Which operators carry a lower bound: 4 electrons in 5 orbitals of borirene with its B–H4 bond stretched to 2.40 Å

Borirene (C₂H₃B, SMILES B1C=C1, with its heavy atoms numbered from the left), with its B–H4 bond stretched from 1.15 to 2.40 Å. Bond lengths in Å: B–C2, B–C3 1.48; C2–C3 1.35. We keep 4 electrons in 5 localized RHF/cc-pVDZ orbitals, and freeze the other 16. Filled in the mean field: 1 = π(B–C2–C3), 2 = σ(B–H4). Empty: 3 = σ*(B–H4), 4 = p(B), 5 = π*(C2–C3).

Let a_p and b_p remove an up and a down electron from orbital p, and E_pq = a_p†a_q + b_p†b_q. Then H = Σ h_pq E_pq + ½ Σ (pq|rs) (E_pq E_rs − δ_qr E_ps) is defined by these rounded integrals, with h_pq = h_qp and (pq|rs) = (qp|rs) = (rs|pq). Any others are set to zero. That can drop small repulsion integrals, apart from their mean field, which we add to h. With that and the rounding, this H is only a model of the active space. Energies are in millihartree.
h11 = −1283, h22 = −1172, h33 = −1063, h44 = −991, h55 = −911, h14 = −44, h23 = −85
(11|11) = 430, (11|22) = 200, (11|33) = 234, (11|44) = 357, (11|55) = 440, (22|22) = 419, (22|33) = 424, (22|44) = 286, (22|55) = 180, (33|33) = 463, (33|44) = 338, (33|55) = 210, (44|44) = 444, (44|55) = 331, (55|55) = 499
(12|12) = 2, (13|13) = 3, (14|14) = 62, (15|15) = 114, (23|23) = 150, (24|24) = 22, (34|34) = 28, (45|45) = 38
(11|14) = −37, (11|23) = 62, (22|14) = 44, (22|23) = −36, (33|14) = 53, (33|23) = −6, (44|14) = 51, (44|23) = 105, (55|14) = −74, (55|23) = 51
(12|13) = 3, (12|24) = 6, (12|34) = 7, (13|24) = 7, (13|34) = 8, (14|23) = 23, (15|45) = −63, (24|34) = 24

E₀ is the lowest energy of this finite-basis H for 4 electrons with total spin 0. ⟨H⟩ is linear in the moments γ_pq = ⟨E_pq⟩ and Γ(pq|rs) = ⟨E_pq E_rs⟩ − δ_qr γ_ps, the spin-free one- and two-electron reduced density matrices (RDMs). As H is real, we can take the state to be real, with γ_pq = γ_qp and Γ(pq|rs) = Γ(rs|pq) = Γ(qp|sr). Minimizing ⟨H⟩ over all values of the moments that meet a chosen set of necessary conditions is a semidefinite program, and gives a lower bound (the variational 2-RDM method, or bootstrap).

Our operators are the excitations E_pq, the triplet excitations M_pq = √6 b_p†a_q, the singlet pairs S_pq = b_q a_p + b_p a_q, the triplet pairs T_pq = √6 a_q a_p, the hole pairs S† and T†, and c_p = √2 a_p and c†. The square roots only clear fractions. Averaging a state over all directions of its spin leaves γ and Γ unchanged, so we always do so, for trial states too. Then γ and Γ determine the averages of our operators' products. Normal ordering gives
⟨E_pq†E_rs⟩ = δ_pr γ_qs + Γ(qp|rs)
⟨M_pq†M_rs⟩ = 3δ_pr γ_qs − Γ(qp|rs) − 2Γ(qs|rp)
⟨S_pq†S_rs⟩ = Γ(pr|qs) + Γ(ps|qr)
⟨T_pq†T_rs⟩ = Γ(pr|qs) − Γ(ps|qr)
For holes, add 2δ_pq w_rs + 2δ_rs w_pq − δ_ps w_rq − δ_rq w_ps to each Γ(pq|rs), where w = δ − γ.

The N-representability conditions that we impose are:
- Sum rules, two for the number of electrons and one for the total spin: R = Σ γ_pp − 4, R_pq = Σ_r Γ(pq|rr) − 3γ_pq and V_pq = Σ_r Γ(pr|rq) are zero.
- Box bounds: 0 ≤ γ_pp ≤ 2, 0 ≤ Γ(pp|qq) ≤ 4, and any other γ is within ±1 and Γ within ±2.
- ⟨A†A⟩ ≥ 0 for each single operator A above.
- The square O†O has ⟨O†O⟩ ≥ 0 for every real combination O of the operators in a chosen basis, so that their moment matrix ⟨A†B⟩ is positive semidefinite. It has a block for each type of operator, and the constant 1 counts as type E. Complete blocks give the P (S, T), Q (S†, T†) and G (E, M) conditions.

This H is small enough to diagonalize, so we do that first. To make a trial state, we take the main kets of the exact lowest state, and optimize and round their amplitudes. This trial state, which we don't normalize, gives an upper bound. In its kets, pq creates the singlet pair a_p†b_q† + a_q†b_p†, and pp creates a_p†b_p†.
ψ = 50|11 22⟩ − 17|11 33⟩ − 7|22 55⟩ − 3|22 44⟩ + 3|33 55⟩ + |11 23⟩ + |12 34⟩ + |33 44⟩
Its energy is U ≈ −3337.374, and its correlation energy, counted from its first ket, is 72. The orbitals hold 1.95, 1.79, 0.21, 0.01 and 0.04 electrons. By the gap we mean U minus the lower bound, and by a gain or loss a rise or fall of the lower bound. We also use E₀ to judge our progress and decide when to stop.

We start with all 111 operators in the basis. The bound is then −3339.482, and the gap is 2.108. Adding the T1 and T2 conditions as well, ⟨O†O + OO†⟩ ≥ 0 for every cubic O, would leave 0.777. The question is which of our operators the bound needs, if we let the gap grow to a limit of about 6.0. Choices are made before rounding, and ties or very near ties are broken arbitrarily. Gains, losses and computed bounds follow from the rounded gaps, so a very small gain or loss shows as zero. Moments, matrix entries, weights and other diagnostics are each rounded from unrounded values, so they can disagree in the last digits, or show as zero when small. Numbers are computed in floating point unless they are called proved. Proved bounds are rounded outwards, and the windows between them come from the printed numbers, as do percentages. By the minimizer we mean the optimal moments, taken near their analytic centre if they aren't unique.

Leaving aside the smallest blocks:
block | operators | gap without it | gap with no other block
E | 26 | 15.63 | 46.1
M | 25 | 2.717 | 590
S | 15 | 9.97 | 552
S† | 15 | 2.802 | 729
T | 10 | 2.182 | 3647
T† | 10 | 2.108 | 3659

The dual solution is a certificate: it writes ⟨H⟩ as the bound plus nonnegative terms, such as weighted squares. A term's slack is its value in ψ, so the slacks add up to the gap and show where the bound, or ψ, falls short. In a tight certificate, an operator's square can therefore have a large weight only if the operator nearly annihilates ψ. A certificate's split into squares isn't unique, so squares that we quote in different places can come from different splits.

These are some of the certificate's main squares:
weight | operator | slack
126 | S55 − 0.26 S14 + 0.16 S11 + 0.12 S44 + … | 0.10
123 | E23 − 0.67 E22 − 0.6 E33 + 1.5 + … | 0.30
100 | E14 + 0.62 E33 + 0.58 E22 − 0.9 + … | 0.26
80 | M44 + 0.76 M33 + 0.45 M11 + 0.43 M22 + … | 0.05
67 | S44 + 0.41 S14 + 0.17 S23 + 0.15 S33 + … | 0.26
58 | S11† + 0.15 S55† − 0.09 S14† + 0.06 S44† + … | 0.16
36 | S33 + 0.34 S22 − 0.07 S23 + … | 0.02
7.9 | S22† − 0.7 S23† + 0.32 S33† + 0.03 S44† + … | 0.03
3.6 | M14 + 0.85 M11 + 0.42 M23 − 0.35 M33 + … | 0.02
To see why S55 and S11 go together, note that S55|22 55⟩ = S11|11 22⟩. These kets have amplitudes −7 and 50 in ψ, so they cancel in S55 + 0.14 S11. Its square averages to 0.00059 in ψ, against 0.081 for S55 alone.
The sum E22 + E33 counts the electrons in σ(B–H4) and σ*(B–H4) together, and that number fluctuates much less than its parts: its variance is 0 in ψ, against 0.38 for E22 alone.
The sum E22 + E33 counts the electrons in σ(B–H4) and σ*(B–H4) together, and that number fluctuates much less than its parts: its variance is 0 in ψ, against 0.38 for E33 alone.

Losses from leaving out sum rules instead: the R_pp → 0.000; the other R_pq → 0.000; the spin rules → 0.242; all but R → 0.864.

We first remove the whole of blocks T†, c and c†, which leaves a gap of 2.108. We then try removing each operator in turn, and drop E13, E15, E25, E31, E35, E42, E44, E51, E52, E53, M12, M13, M15, M21, M24, M25, M31, M34, M35, M42, M43, M45, M51, M52, M53, M54, M55, S25, S35, S12†, S13†, S15†, S24†, S25†, S34†, S35†, S45†, T12, T13, T15, T24, T25, T34, T35 and T45, which add little. That leaves a gap of 2.125. From here we remove one operator at a time. Removing an operator is like adding an infinite ε to its diagonal entry in the moment matrix. As ε grows, the bound falls at the rate Z, the operator's diagonal entry in the certificate's Gram matrix. But Z shrinks as other operators take over, at first over the range r = −Z/(dZ/dε). So Zr is a rough guide to the loss. It is usually too low, and far too low if the others can't take over fully. One extra solve gives Z and r for every operator, from the interior-point solver's Hessian on the central path at a barrier weight of gap/200. The first time, we try every removal by solving again. After that we try the four with the least Zr, five at random, and those that lost least when last tried. We take the one that loses least, and the tables show it with a random sample of the others that we tried.

Next we remove these, with the gap after each: E45 → 2.133; E54 → 2.133; S33† → 2.140.

With 43 operators left, the gap is 2.140. We try 11 removals, and show 8.
operator | Z | r | Zr | loss
M32 | 0.64 | 0.072 | 0.046 | 0.294
S14 | 27 | 0.0069 | 0.19 | 50.5
S15 | 157 | 0.0023 | 0.36 | 0.288
S14† | 1.1 | 0.030 | 0.033 | 0.033
S22† | 0.056 | 0.32 | 0.018 | 0.076
S23† | 1.6 | 0.0068 | 0.011 | 0.080
T14 | 12 | 0.0018 | 0.022 | 0.089
T23 | 19 | 0.0013 | 0.025 | 0.089
We remove S14†, which puts a singlet pair into π(B–C2–C3) and p(B).
The new minimizer has γ14 = −0.026 (−0.001 in ψ; coefficient −88 in ⟨H⟩, counting every term with this moment) and Γ(15|15) = −0.295 (−0.280 in ψ; coefficient 114 in ⟨H⟩). For A = S11†, B = S55†, C = S14† and D = S44†,
⟨A†A⟩ = 4 − 4γ11 + 2Γ(11|11) = 0.10512
⟨A†B⟩ = 2Γ(15|15) = −0.5902, ⟨B†B⟩ = 4 − 4γ55 + 2Γ(55|55) = 3.907
⟨A†C⟩ = −2γ14 + 2Γ(11|14) = 0.0002, ⟨B†C⟩ = 2Γ(15|45) = 0.008, ⟨C†C⟩ = 2 − γ11 − γ44 + Γ(11|44) + Γ(14|41) = 0.045
⟨A†D⟩ = 2Γ(14|14) = −0.2564, ⟨B†D⟩ = 2Γ(45|45) = 0.038, ⟨C†D⟩ = −2γ14 + 2Γ(14|44) = 0.055, ⟨D†D⟩ = 4 − 4γ44 + 2Γ(44|44) = 3.971
So O = A + 0.15B − 0.1C + 0.065D has ⟨O†O⟩ = −0.00039, against 0.0026 in ψ.

With 42 operators left, the gap is 2.173. We try 10 removals, and show 6.
operator | Z | r | Zr | loss
E12 | 2.6 | 0.030 | 0.078 | 0.163
E43 | 1.0 | 0.11 | 0.11 | 0.225
S24 | 10 | 0.0080 | 0.080 | 0.081
S44 | 61 | 0.026 | 1.6 | 62.6
S22† | 0.056 | 0.32 | 0.018 | 0.078
T14 | 13 | 0.0019 | 0.025 | 0.092
We remove S22†, which puts a singlet pair into σ(B–H4).
The new minimizer has Γ(15|15) = −0.295 (−0.280 in ψ; coefficient 114 in ⟨H⟩) and Γ(12|12) = −0.017 (0.000 in ψ; coefficient 2 in ⟨H⟩). For A = S11†, B = S55†, C = S22† and D = S44†,
⟨A†A⟩ = 4 − 4γ11 + 2Γ(11|11) = 0.1049
⟨A†B⟩ = 2Γ(15|15) = −0.5891, ⟨B†B⟩ = 4 − 4γ55 + 2Γ(55|55) = 3.91
⟨A†C⟩ = 2Γ(12|12) = −0.033, ⟨B†C⟩ = 2Γ(25|25) = 0.014, ⟨C†C⟩ = 4 − 4γ22 + 2Γ(22|22) = 0.41
⟨A†D⟩ = 2Γ(14|14) = −0.258, ⟨B†D⟩ = 2Γ(45|45) = 0.04, ⟨C†D⟩ = 2Γ(24|24) = −0.13, ⟨D†D⟩ = 4 − 4γ44 + 2Γ(44|44) = 3.97
So O = A + 0.15B + 0.1C + 0.07D has ⟨O†O⟩ = −0.0036, against 0.0068 in ψ.

With 41 operators left, the gap is 2.251. We try 10 removals, and show 7.
operator | Z | r | Zr | loss
E14 | 84 | 0.014 | 1.2 | 12.19
M14 | 10 | 0.024 | 0.24 | 0.692
S11 | 3.1 | 1.2 | 3.7 | 13.78
S13 | 0.54 | 0.13 | 0.070 | 0.091
S24 | 10 | 0.0077 | 0.077 | 0.075
T14 | 11 | 0.0018 | 0.020 | 0.016
T23 | 18 | 0.0012 | 0.022 | 0.016
We remove T14, which takes a triplet pair from π(B–C2–C3) and p(B).
The new minimizer has Γ(12|43) = −0.008 (0.000 in ψ; coefficient 14 in ⟨H⟩), Γ(13|42) = 0.006 (0.000 in ψ; coefficient 14 in ⟨H⟩), Γ(11|44) = 0.001, Γ(14|41) = 0.001, Γ(22|33) = 0.003 and Γ(23|32) = 0.003. For O = T14 + T23,
⟨O†O⟩ = [Γ(11|44) − Γ(14|41)] + [Γ(22|33) − Γ(23|32)] + 2[Γ(12|43) − Γ(13|42)] = 0.000 + 0.000 − 0.028 = −0.028, against 0.0042 in ψ.

Next we remove T23, which leaves a gap of 2.267.

With 39 operators left, the gap is 2.267. We try 11 removals, and show 7.
operator | Z | r | Zr | loss
M14 | 10 | 0.024 | 0.24 | 0.688
M23 | 6.1 | 0.0071 | 0.043 | 0.287
M32 | 0.71 | 0.070 | 0.050 | 0.283
S13 | 0.57 | 0.14 | 0.080 | 0.099
S24 | 11 | 0.0077 | 0.085 | 0.079
S23† | 1.0 | 0.012 | 0.012 | 0.108
S55† | 1.7 | 0.76 | 1.3 | 1.24
We remove S24, which takes a singlet pair from σ(B–H4) and p(B). That makes the constant matter more: its loss rises from 4.31 to 32.1.
The new minimizer has Γ(23|44) = −0.005 (0.000 in ψ; coefficient 210 in ⟨H⟩) and Γ(14|23) = −0.07 (−0.04 in ψ; coefficient 46 in ⟨H⟩). For A = S34, B = S24, C = S13 and D = S12,
⟨A†A⟩ = Γ(33|44) + Γ(34|43) = 0.0080
⟨A†B⟩ = Γ(23|44) + Γ(24|43) = −0.0017, ⟨B†B⟩ = Γ(22|44) + Γ(24|42) = 0.0059
⟨A†C⟩ = Γ(13|34) + Γ(14|33) = −0.012, ⟨B†C⟩ = Γ(12|34) + Γ(14|32) = −0.014, ⟨C†C⟩ = Γ(11|33) + Γ(13|31) = 0.17
⟨A†D⟩ = Γ(13|24) + Γ(14|23) = −0.115, ⟨B†D⟩ = Γ(12|24) + Γ(14|22) = −0.018, ⟨C†D⟩ = Γ(11|23) + Γ(12|31) = 0.03, ⟨D†D⟩ = Γ(11|22) + Γ(12|21) = 1.78
So O = A + 0.6B + 0.1C + 0.07D has ⟨O†O⟩ = −0.0028, against 0.0051 in ψ.

With 38 operators left, the gap is 2.346. We try 8 removals.
operator | Z | r | Zr | loss
1 | 478 | 0.0081 | 3.9 | 32.1
E24 | 2.9 | 0.016 | 0.046 | 0.090
S12 | 0.32 | 1.5 | 0.48 | 0.474
S13 | 0.31 | 0.13 | 0.040 | 0.052
S23 | 8.8 | 0.0057 | 0.050 | 30.9
S44 | 62 | 0.033 | 2.0 | 101.9
S23† | 0.87 | 0.014 | 0.012 | 0.117
S44† | 0.35 | 2.2 | 0.77 | 1.09
We remove S13, which takes a singlet pair from π(B–C2–C3) and σ*(B–H4).
The new minimizer has Γ(14|33) = −0.028 (−0.001 in ψ; coefficient 106 in ⟨H⟩) and Γ(14|23) = −0.07 (−0.04 in ψ; coefficient 46 in ⟨H⟩). For A = S34, B = S13 and C = S12,
⟨A†A⟩ = Γ(33|44) + Γ(34|43) = 0.0076
⟨A†B⟩ = Γ(13|34) + Γ(14|33) = −0.0152, ⟨B†B⟩ = Γ(11|33) + Γ(13|31) = 0.17
⟨A†C⟩ = Γ(13|24) + Γ(14|23) = −0.1162, ⟨B†C⟩ = Γ(11|23) + Γ(12|31) = 0.031, ⟨C†C⟩ = Γ(11|22) + Γ(12|21) = 1.78
So O = A + 0.1B + 0.06C has ⟨O†O⟩ = −0.00090, against 0.0033 in ψ.

With 37 operators left, the gap is 2.398. We try 8 removals.
operator | Z | r | Zr | loss
E12 | 2.3 | 0.036 | 0.083 | 0.229
E24 | 3.4 | 0.015 | 0.051 | 0.113
M11 | 16 | 0.0053 | 0.085 | 11.97
M14 | 8.7 | 0.029 | 0.25 | 1.38
M22 | 11 | 0.0063 | 0.069 | 0.140
S23 | 10 | 0.0054 | 0.054 | 30.9
S23† | 0.91 | 0.014 | 0.013 | 0.110
S55† | 1.8 | 0.89 | 1.6 | 1.46
We remove S23†, which puts a singlet pair into σ(B–H4) and σ*(B–H4).
The new minimizer has Γ(12|13) = −0.056 (0.00 in ψ; coefficient 6 in ⟨H⟩), γ11 = 1.945, γ22 = 1.789, γ33 = 0.206, Γ(11|11) = 1.943, Γ(22|33) = 0.003 and Γ(23|32) = 0.003. For O = S23† + 0.7 S11†,
⟨O†O⟩ = [2 − γ22 − γ33 + Γ(22|33) + Γ(23|32)] + 0.49[4 − 4γ11 + 2Γ(11|11)] + 2.8Γ(12|13) = 0.011 + 0.052 − 0.157 = −0.094, against 0.049 in ψ.

With 36 operators left, the gap is 2.508. We try 11 removals, and show 8.
operator | Z | r | Zr | loss
E12 | 2.2 | 0.036 | 0.079 | 0.249
E24 | 3.6 | 0.014 | 0.050 | 0.108
E33 | 102 | 0.050 | 5.1 | 27.6
M22 | 11 | 0.0061 | 0.067 | 0.137
M23 | 12 | 0.014 | 0.17 | 0.59
M41 | 0.10 | 3.1 | 0.31 | 0.52
S11 | 3.0 | 1.2 | 3.6 | 25.78
S11† | 76 | 0.029 | 2.2 | 1.41
We remove E24, which moves an electron from p(B) to σ(B–H4).
The new minimizer has Γ(12|42) = −0.034 (0.000 in ψ; coefficient 12 in ⟨H⟩), Γ(12|21) = −1.780 (−1.746 in ψ; coefficient 2 in ⟨H⟩), γ22 = 1.789, γ44 = 0.014 and Γ(24|42) = −0.006. For O = E12 + E24,
⟨O†O⟩ = [γ22 + Γ(12|21)] + [γ44 + Γ(24|42)] + 2Γ(12|42) = 0.009 + 0.008 − 0.068 = −0.051, against 0.045 in ψ.

With 35 operators left, the gap is 2.616. We try 10 removals, and show 6.
operator | Z | r | Zr | loss
E12 | 1.2 | 0.021 | 0.025 | 0.143
E43 | 0.54 | 0.14 | 0.076 | 0.132
M11 | 21 | 0.0082 | 0.17 | 12.04
M22 | 5.9 | 0.0051 | 0.030 | 0.094
S44 | 54 | 0.036 | 1.9 | 198.0
S45 | 32 | 0.012 | 0.38 | 0.44
We remove M22, which flips the spin in σ(B–H4). That makes M23 matter more: its loss rises from 7.61 to 10.93.
The new minimizer has Γ(44|44) = 0.011 (0.007 in ψ) and γ33 = 0.205 (0.211 in ψ). For A = M44, B = M33, C = M22 and D = M41,
⟨A†A⟩ = 3γ44 − 3Γ(44|44) = 0.0081
⟨A†B⟩ = −Γ(33|44) − 2Γ(34|43) = −0.0073, ⟨B†B⟩ = 3γ33 − 3Γ(33|33) = 0.0129
⟨A†C⟩ = −Γ(22|44) − 2Γ(24|42) = −0.0067, ⟨B†C⟩ = −Γ(22|33) − 2Γ(23|32) = −0.0089, ⟨C†C⟩ = 3γ22 − 3Γ(22|22) = 0.032
⟨A†D⟩ = 3γ14 − 3Γ(14|44) = −0.086, ⟨B†D⟩ = −2Γ(13|34) − Γ(14|33) = 0.00, ⟨C†D⟩ = −2Γ(12|24) − Γ(14|22) = 0.01, ⟨D†D⟩ = 3γ11 − 2Γ(11|44) − Γ(14|41) = 5.84
So O = A + 0.8B + 0.4C + 0.01D has ⟨O†O⟩ = −0.0023, against 0.0017 in ψ.

With 34 operators left, the gap is 2.710. We try 15 removals, and show 8.
operator | Z | r | Zr | loss
E11 | 8.5 | 0.056 | 0.48 | 129.3
E12 | 1.4 | 0.020 | 0.028 | 0.176
E43 | 0.63 | 0.14 | 0.088 | 0.171
M33 | 20 | 0.039 | 0.78 | 9.05
M41 | 0.087 | 3.2 | 0.28 | 0.50
S11 | 2.7 | 1.8 | 4.9 | 26.98
S23 | 23 | 0.012 | 0.28 | 136.1
S45 | 41 | 0.010 | 0.41 | 276.5
We remove E43, which moves an electron from σ*(B–H4) to p(B).
The new minimizer has Γ(12|21) = −1.783 (−1.75 in ψ; coefficient 2 in ⟨H⟩), Γ(34|34) = 0.034 (0.000 in ψ; coefficient 28 in ⟨H⟩), Γ(12|43) = 0.009 (0.000 in ψ; coefficient 14 in ⟨H⟩), γ22 = 1.789, γ33 = 0.20, γ44 = 0.015, Γ(12|34) = −0.044 and Γ(34|43) = −0.003. For O = E12 − 0.7 E34 + 0.3 E43,
⟨O†O⟩ = [γ22 + Γ(12|21)] + 0.49[γ44 + Γ(34|43)] + 0.09[γ33 + Γ(34|43)] − 1.4Γ(12|43) + 0.6Γ(12|34) − 0.42Γ(34|34) = 0.006 + 0.006 + 0.018 − 0.013 − 0.026 − 0.014 = −0.023, against 0.050 in ψ.

Next we remove E12, which leaves a gap of 2.886.

With 32 operators left, the gap is 2.886. We try 11 removals, and show 5.
operator | Z | r | Zr | loss
E21 | 2.7 | 0.16 | 0.43 | 0.48
M41 | 0.086 | 3.5 | 0.30 | 0.48
S34 | 59 | 0.032 | 1.9 | 0.49
S44 | 57 | 0.063 | 3.6 | 254.0
S44† | 0.35 | 3.7 | 1.3 | 1.45
We remove M41, which moves an electron from π(B–C2–C3) to p(B) and flips its spin.
The new minimizer has Γ(13|24) = −0.070 (−0.036 in ψ; coefficient 14 in ⟨H⟩) and Γ(14|23) = −0.08 (−0.04 in ψ; coefficient 46 in ⟨H⟩). For A = M23, B = M14, C = M32 and D = M41,
⟨A†A⟩ = 3γ33 − 2Γ(22|33) − Γ(23|32) = 0.608
⟨A†B⟩ = −2Γ(12|34) − Γ(14|32) = 0.056, ⟨B†B⟩ = 3γ44 − 2Γ(11|44) − Γ(14|41) = 0.046
⟨A†C⟩ = −3Γ(23|23) = 1.792, ⟨B†C⟩ = −2Γ(13|24) − Γ(14|23) = 0.220, ⟨C†C⟩ = 3γ22 − 2Γ(22|33) − Γ(23|32) = 5.36
⟨A†D⟩ = −2Γ(13|24) − Γ(14|23) = 0.22, ⟨B†D⟩ = −3Γ(14|14) = 0.38, ⟨C†D⟩ = −2Γ(12|34) − Γ(14|32) = 0.06, ⟨D†D⟩ = 3γ11 − 2Γ(11|44) − Γ(14|41) = 5.83
So O = A + 0.9B − 0.4C − 0.1D has ⟨O†O⟩ = −0.038, against 0.016 in ψ.

With 31 operators left, the gap is 3.37. We try 12 removals, and show 7.
operator | Z | r | Zr | loss
E21 | 2.4 | 0.14 | 0.34 | 0.44
E23 | 115 | 0.044 | 5.1 | 82.0
E34 | 30 | 0.025 | 0.75 | 0.44
M23 | 13 | 0.053 | 0.69 | 10.72
M32 | 1.2 | 0.33 | 0.40 | 1.27
M44 | 38 | 0.061 | 2.3 | 97.2
S34 | 64 | 0.040 | 2.6 | 1.08
We remove E21, which moves an electron from π(B–C2–C3) to σ(B–H4).

Next we remove E34, which leaves a gap of 3.81.

With 29 operators left, the gap is 3.81. We try 12 removals, and show 8.
operator | Z | r | Zr | loss
1 | 566 | 0.0087 | 4.9 | 233.9
E14 | 80 | 0.023 | 1.8 | 61.6
M14 | 7.7 | 0.077 | 0.59 | 36.0
M23 | 14 | 0.039 | 0.55 | 37.1
M32 | 1.3 | 0.27 | 0.35 | 1.00
S12 | 0.92 | 3.8 | 3.5 | 2.89
S23 | 20 | 0.011 | 0.22 | 163.8
S11† | 69 | 0.045 | 3.1 | 1.60
We remove M32, which moves an electron from σ(B–H4) to σ*(B–H4) and flips its spin.

Every removal that we try now would take the gap past our limit, so we stop. A check of all the removals shows that the cheapest, of S44†, would raise it to 6.01. We end with these 28 operators, for which the bound is −3342.18 and the gap is 4.81:
Block E: 1, E11, E14, E22, E23, E32, E33, E41, E55
Block M: M11, M14, M23, M33, M44
Block S: all but S13, S24, S25 and S35
Block S†: S11†, S44†, S55†

Losses don't add. Two operators that can stand in for each other lose more together than the sum, and two that need each other lose less. We try a random 40 of the 200 pairs that share an orbital or a block. These are the three that lose most relative to the sum, the two that lose least, and three more at random:
A | B | without A | without B | without both
E14 | E41 | 63.3 | 2.80 | 370
E22 | E55 | 196.8 | 167.7 | 455
E23 | E32 | 109.7 | 34.9 | 499
E32 | S22 | 34.9 | 88.9 | 321
M14 | M23 | 36.9 | 122.6 | 131.4
M44 | S44† | 96.5 | 1.20 | 98.5
S44 | S55 | 255.0 | 314 | 509
S11† | S55† | 1.67 | 1.67 | 1.67

For comparison, a greedy search upwards from an empty basis picks these, with the gap after each: S15† and S45† → 3160; S22†, S23† and S33† → 2344; S11†, S44† and S55† → 1835; S14† → 1265; M42 and M43 → 956; E14, E23 and E55 → 604; M13 → 515; S15 and S45 → 337; M12 → 281.1; E32 → 249.1; M24 → 223.3; M34 → 202.9; E33 → 129.8; E44 → 115.2; E11 → 108.1; the constant → 94.6; S44 and S55 → 76.8; S14 → 42.1.

For a proof in whole numbers, we take the conditions that we chose, and leave out operators or split blocks wherever that loses little. We then search for whole numbers near their sum-of-squares certificate for 20⟨H⟩, by lattice reduction and simulated annealing, having found nothing good enough for 4⟨H⟩ or 10⟨H⟩. Each Gram matrix Z below is given by its lower triangle. It is positive semidefinite, since in Gaussian elimination no pivot is negative, and a zero pivot has only zeros beside it, and so Σ Z_AB ⟨A†B⟩ ≥ 0.

1: 12408
E22: −5537 2669
E33: −5333 2630 2611
E23: 4828 −1991 −1862 2037
E14: −253 604 746 339 1354
E55: −1219 385 322 −610 −366 257
E32: 1638 −647 −595 716 192 −230 256
E11: −769 145 80 −464 −477 235 −186 246
E41: 216 −49 −31 128 128 −59 51 −61 17
Pivots: 12408, 198, 3.0, 8.5, 28, 6.0, 0.17, 0.08, 0.04

M44: 1113
M33: 453 768
M11: 244 −8 315
M14: 373 −20 203 218
M23: −240 −113 −30 −70 54
Pivots: 1113, 584, 242, 9.2, 0.006

S55: 2489
S44: 176 1532
S33: 0 140 1136
S14: −630 847 80 862
S23: 0 240 69 140 205
S22: 0 110 392 60 29 138
S11: 388 155 15 −19 30 10 72
Pivots: 2489, 1520, 1123, 179, 165, 0.005, 0.10

S34: 1643
S12: 140 12
Pivots: 1643, 0.07

S15: 3257
S45: −1380 587
Pivots: 3257, 2.3

S11†: 1187
S55†: 182 28
S44†: 91 14 7
Pivots: 1187, 0.09, 0

Single squares, with |O|² = O†O: 602|M55|² + 289|T24|² + 449|T15|²
Sum rules: −12389 R + 2731 R11 + 650 R14 + 967 R22 + 3720 R23 + 1773 R33 + 4250 R44 + 1783 R55 − 250 V11 + 240 V14 + 278 V22 + 278 V33 + 451 V44 − 278 V55
Subtract the averages of all these from 20⟨H⟩. For example, these coefficients of 20⟨H⟩ split as follows:
γ23: −3400 = 7760 (E) − 11160 (sum rules)
Γ(11|23): 2480 = −1300 (E) + 60 (M) + 3720 (sum rules)
Γ(12|21): 40 = 12 (S) + 28 (sum rules)
Γ(14|14): 1240 = 256 (E) + 620 (S) + 364 (S†)
Γ(15|15): 2280 = 1552 (S) + 728 (S†)
Γ(22|23): −1440 = −5276 (E) + 116 (S) + 3720 (sum rules)
Γ(23|23): 3000 = 1432 (E) + 1568 (S)
The remainder is −66852 − γ22 + 5γ55 + 221Γ(11|44) + 110Γ(11|55) + 383Γ(22|33) + 214Γ(22|44) + 80Γ(22|55), which by the box bounds is at least −66854.
So E₀ ≥ −66854/20. The computed bound was −3342.18, so this shorter proof gives up 0.52.

With the trial state, we have proved −3342.70 ≤ E₀ ≤ −3337.37, a window of 5.33, or 7.4% of ψ's correlation energy. Our earlier diagonalization gave E₀ ≈ −3338.14, so the lower bound is off by 4.56 and the upper by 0.77.